Bazley against Temple for masses 1/2, 1 and ∞ and charges −2, −1 and 6

In the 3D continuum (ħ = 1), three particles with masses 1/2, 1 and ∞ and charges −2, −1 and 6 have
H = p₁² + p₂²/2 + 2/r₁₂ − 12/r₁₃ − 6/r₂₃.
E is the bottom of the spectrum, with particle 3 fixed.

Final and intermediate bounds are rounded outwards (lower ones down, upper ones up). Gaps come from the printed bounds.

1. Bazley's projection. Without 2/r₁₂ the ground state is exp(−6r₁₃ − 6r₂₃), at −36 − 18 = −54, and the next level is 27/2 higher. That alone gives E ≥ −54. The bare ground state has ⟨r₁₂⟩ = 35/(16·6) = 35/96, so by Cauchy–Schwarz 2/r₁₂ is at least 2/(35/96) times its projector. That lifts this one state and leaves the next level where it is.
E ≥ −54 + min(2/(35/96), 27/2) = −1698/35 ≥ −48.515. It also shows that H's second level is at least −40.5.

2. Unscreened exponents. For ψ = exp(−6r₁₃ − 6r₂₃),
Hψ/ψ = −54 + 2/r₁₂.
1/r₁₃ has mean and standard deviation 6, and 1/r₂₃ has 6, independently.
⟨1/r₁₂⟩ = 5·6/8 = 3.75
⟨1/r₁₂²⟩ = 2·6²/3 = 24, so Var(1/r₁₂) ≈ 9.9375
⟨1/(r₁₂r₁₃)⟩ = ⟨1/(r₁₂r₂₃)⟩ = 3·6²/4 = 27, so each covariance is about 4.5
H's mean is −54 + 2·3.75, or −46.5, so E ≤ −46.5. Its variance, about 4·9.9375, is at most 39.75.
Temple's inequality, mean − variance/(second level − mean), gives E ≥ −46.5 − 39.75/(46.5 − 40.5) = −53.125.

3. Screened exponents. For ψ = exp(−5.7r₁₃ − 5.3r₂₃),
Hψ/ψ = −46.535 − 0.6/r₁₃ − 0.7/r₂₃ + 2/r₁₂.
1/r₁₃ has mean and standard deviation 5.7, and 1/r₂₃ has 5.3, independently.
⟨1/r₁₂⟩ = 5.7·5.3·(5.7² + 3·5.7·5.3 + 5.3²)/11³ ≈ 3.432047
⟨1/r₁₂²⟩ = 2·30.21²·60.58/4.4² − 8·30.21⁴·ln(5.7/5.3)/4.4³ ≈ 20.10805, so Var(1/r₁₂) ≈ 8.3291
⟨1/(r₁₂r₁₃)⟩ = 5.7²·5.3·16.3/11² ≈ 23.19679, so their covariance is about 3.6341
⟨1/(r₁₂r₂₃)⟩ = 5.3²·5.7·16.7/11² ≈ 22.09824, so their covariance is about 3.9084
H's mean is −46.535 − 0.6·5.7 − 0.7·5.3 + 2·3.432047, between −46.801 and −46.800, so E ≤ −46.800. Its variance, about (0.6·5.7)² + (0.7·5.3)² + 4·8.3291 − 2.4·3.6341 − 2.8·3.9084, is at most 39.12.
Temple's inequality gives E ≥ −46.801 − 39.12/(46.800 − 40.5) ≥ −53.011.

4. Retuned exponents, aimed at Temple's bound. For ψ = exp(−5.86r₁₃ − 5.6r₂₃),
Hψ/ψ = −50.0196 − 0.28/r₁₃ − 0.4/r₂₃ + 2/r₁₂.
1/r₁₃ has mean and standard deviation 5.86, and 1/r₂₃ has 5.6, independently.
⟨1/r₁₂⟩ = 5.86·5.6·(5.86² + 3·5.86·5.6 + 5.6²)/11.46³ ≈ 3.579038
⟨1/r₁₂²⟩ = 2·32.816²·65.6996/2.9796² − 8·32.816⁴·ln(5.86/5.6)/2.9796³ ≈ 21.86382, so Var(1/r₁₂) ≈ 9.0543
⟨1/(r₁₂r₁₃)⟩ = 5.86²·5.6·17.06/11.46² ≈ 24.98004, so their covariance is about 4.0069
⟨1/(r₁₂r₂₃)⟩ = 5.6²·5.86·17.32/11.46² ≈ 24.23552, so their covariance is about 4.1929
H's mean is −50.0196 − 0.28·5.86 − 0.4·5.6 + 2·3.579038, between −46.743 and −46.742, so E ≤ −46.742. Its variance, about (0.28·5.86)² + (0.4·5.6)² + 4·9.0543 − 1.12·4.0069 − 1.6·4.1929, is at most 32.74.
Temple's inequality gives E ≥ −46.743 − 32.74/(46.742 − 40.5) ≥ −51.989.

Result: −48.515 ≤ E ≤ −46.800. Relative to the trial state's total binding, 46.800, the gaps are 15.4% (no repulsion), 3.7% (Bazley), 13.5% (Temple, unscreened exponents), 13.3% (Temple, screened exponents) and 11.1% (Temple, retuned exponents). A large basis gives −46.962 (uncertified), 1.553 above the lower bound and 0.162 below the upper. By Eckart's inequality, the ground state's weight in exp(−5.7r₁₃ − 5.3r₂₃) is at least (46.800 − 40.5)/(48.515 − 40.5) ≥ 0.78.

Second case. Three particles with masses 1/2, 1 and ∞ and charges −3/2, −1 and 6 have
H = p₁² + p₂²/2 + 3/(2r₁₂) − 9/r₁₃ − 6/r₂₃.

1. Bazley's projection. Without 3/(2r₁₂) the ground state is exp(−9r₁₃/2 − 6r₂₃), at −81/4 − 18 = −153/4, and the next level is 27/2 higher. That alone gives E ≥ −38.25. The bare ground state has ⟨r₁₂⟩ = 3/9 + 3/12 − (3·(9/2)² + 7·(9/2)·6 + 3·6²)/(2·(21/2)³) ≤ 0.4289, so by Cauchy–Schwarz 3/(2r₁₂) is at least (3/2)/0.4289 times its projector.
E ≥ −153/4 + min((3/2)/0.4289, 27/2) ≥ −34.753. It also shows that H's second level is at least −24.75.

2. Unscreened exponents. For ψ = exp(−4.5r₁₃ − 6r₂₃),
Hψ/ψ = −38.25 + 3/(2r₁₂).
1/r₁₃ has mean and standard deviation 4.5, and 1/r₂₃ has 6, independently. Particle 2's cloud has the potential 1/r − (6 + 1/r)e^(−12r), and ⟨1/r₁₂²⟩ = ∫k dk/((1 + k²/81)(1 + k²/144))².
⟨1/r₁₂⟩ = 4.5·6·(4.5² + 3·4.5·6 + 6²)/10.5³ ≈ 3.20117
⟨1/r₁₂²⟩ = 2·27²·56.25/15.75² − 8·27⁴·ln(6/4.5)/15.75³ ≈ 17.5605, so Var(1/r₁₂) ≈ 7.3130
⟨1/(r₁₂r₁₃)⟩ = 4.5²·6·16.5/10.5² ≈ 18.1837, so their covariance is about 3.7784
⟨1/(r₁₂r₂₃)⟩ = 6²·4.5·15/10.5² ≈ 22.0408, so their covariance is about 2.8338
H's mean is −38.25 + (3/2)·3.20117, between −33.449 and −33.448, so E ≤ −33.448. Its variance, about (9/4)·7.3130, is at most 16.46.
Temple's inequality, mean − variance/(second level − mean), gives E ≥ −33.449 − 16.46/(33.448 − 24.75) ≥ −35.342.

3. Screened exponents. For ψ = exp(−4.2r₁₃ − 5.7r₂₃),
Hψ/ψ = −33.885 − 0.6/r₁₃ − 0.3/r₂₃ + 3/(2r₁₂).
1/r₁₃ has mean and standard deviation 4.2, and 1/r₂₃ has 5.7, independently.
⟨1/r₁₂⟩ = 4.2·5.7·(4.2² + 3·4.2·5.7 + 5.7²)/9.9³ ≈ 3.00885
⟨1/r₁₂²⟩ = 2·23.94²·50.13/14.85² − 8·23.94⁴·ln(5.7/4.2)/14.85³ ≈ 15.5218, so Var(1/r₁₂) ≈ 6.4686
⟨1/(r₁₂r₁₃)⟩ = 4.2²·5.7·15.6/9.9² ≈ 16.0040, so their covariance is about 3.3668
⟨1/(r₁₂r₂₃)⟩ = 5.7²·4.2·14.1/9.9² ≈ 19.6312, so their covariance is about 2.4808
H's mean is −33.885 − 0.6·4.2 − 0.3·5.7 + (3/2)·3.00885, between −33.602 and −33.601, so E ≤ −33.601. Its variance, about (0.6·4.2)² + (0.3·5.7)² + (9/4)·6.4686 − 1.8·3.3668 − 0.9·2.4808, is at most 15.54.
Temple's inequality gives E ≥ −33.602 − 15.54/(33.601 − 24.75) ≥ −35.358.

4. Retuned exponents, aimed at Temple's bound. For ψ = exp(−4.35r₁₃ − 5.9r₂₃),
Hψ/ψ = −36.3275 − 0.3/r₁₃ − 0.1/r₂₃ + 3/(2r₁₂).
1/r₁₃ has mean and standard deviation 4.35, and 1/r₂₃ has 5.9, independently.
⟨1/r₁₂⟩ = 4.35·5.9·(4.35² + 3·4.35·5.9 + 5.9²)/10.25³ ≈ 3.115564
⟨1/r₁₂²⟩ = 2·25.665²·53.7325/15.8875² − 8·25.665⁴·ln(5.9/4.35)/15.8875³ ≈ 16.64203, so Var(1/r₁₂) ≈ 6.9353
⟨1/(r₁₂r₁₃)⟩ = 4.35²·5.9·16.15/10.25² ≈ 17.16150, so their covariance is about 3.6088
⟨1/(r₁₂r₂₃)⟩ = 5.9²·4.35·14.6/10.25² ≈ 21.04255, so their covariance is about 2.6607
H's mean is −36.3275 − 0.3·4.35 − 0.1·5.9 + (3/2)·3.115564, between −33.550 and −33.549, so E ≤ −33.549. Its variance, about (0.3·4.35)² + (0.1·5.9)² + (9/4)·6.9353 − 0.9·3.6088 − 0.3·2.6607, is at most 13.61.
Temple's inequality gives E ≥ −33.550 − 13.61/(33.549 − 24.75) ≥ −35.097.

Result: −34.753 ≤ E ≤ −33.601. Relative to the trial state's total binding, 33.601, the gaps are 13.8% (no repulsion), 3.4% (Bazley), 5.2% (Temple, unscreened exponents), 5.2% (Temple, screened exponents) and 4.5% (Temple, retuned exponents). A large basis gives −33.687 (uncertified). By Eckart's inequality, the ground state's weight in exp(−4.2r₁₃ − 5.7r₂₃) is at least (33.601 − 24.75)/(34.753 − 24.75) ≥ 0.88.